Onsager's bound for 38 ions in an anisotropic harmonic trap

38 classical point ions move in three dimensions, each of charge q = 1. A pair at distance r has the energy qq′/r, and the trap gives each particle (x² + 4y² + 9z²)/2. Enclose the lowest energy E₀.

Bounds are rounded outwards (lower ones down, upper ones up), and the balanced spring constants down. Gaps come from the printed bounds.

Onsager's idea is to smear each charge over a ball of radius a. By Newton's theorem that can only lower the repulsions, and it adds the self-energy 3q²/(5a). The result is a charged fluid, whose energy is convex in its density, so it can't lie below the fluid's equilibrium.

The fluid. A uniform ellipsoid with charge Q = 38 cancels the trap if its semi-axes have the product 3Q/14 = 57/7 and its depolarizing factors are 1/14, 2/7 and 9/14. The semi-axes X, Y, Z = 5.09705, 1.856, 0.86076 balance spring constants of 0.99999, 3.99998, 8.99995, just below the true ones, which keeps the bound valid. Its energy is 0.9Q² R_F(X², Y², Z²) = 1299.6 × 0.407253 ≈ 529.266, with Carlson's elliptic integral.

Smearing also raises a particle's trap energy by (7/5)qa². The two costs are least at a³ = (3/14)q, when the ball has the fluid's density, and then total 0.9q²/a. So a = 0.5984, and with the unrounded a each particle costs 1.50399. Subtracting 57.152 gives E₀ ≥ 472.11.

The best of 300 numerical descents gives 472.11 ≤ E₀ ≤ 473.41. Smearing adds 2.722 to each of its second moments Σqx², which the table compares with the fluid's.
axis | fluid's edge | farthest particle | fluid's moment | crystal's | smeared crystal's
x | 5.10 | 4.41 | 197.4 | 193.8 | 196.5
y | 1.86 | 1.34 | 26.18 | 23.47 | 26.19
z | 0.86 | 0.44 | 5.631 | 3.105 | 5.827

Overlapping balls account for 12.9% of the gap (uncertified, from unrounded values): 99 pairs within 1.20, the closest at 0.88. The rest is the smeared crystal's energy above the fluid's. Relative to the correlation energy, 55.86, by which the crystal undercuts the 529.266 of the fluid, the gap is 2.3%. Other shapes, each at its best size, do no better:
smearing | lower bound | gap
hollow spheres | 469.26 | 7.4%
Gaussian clouds | 470.17 | 5.8%

By the virial theorem the trap holds a third of E₀, so in any ground state its energy is between 157.37 and 157.81.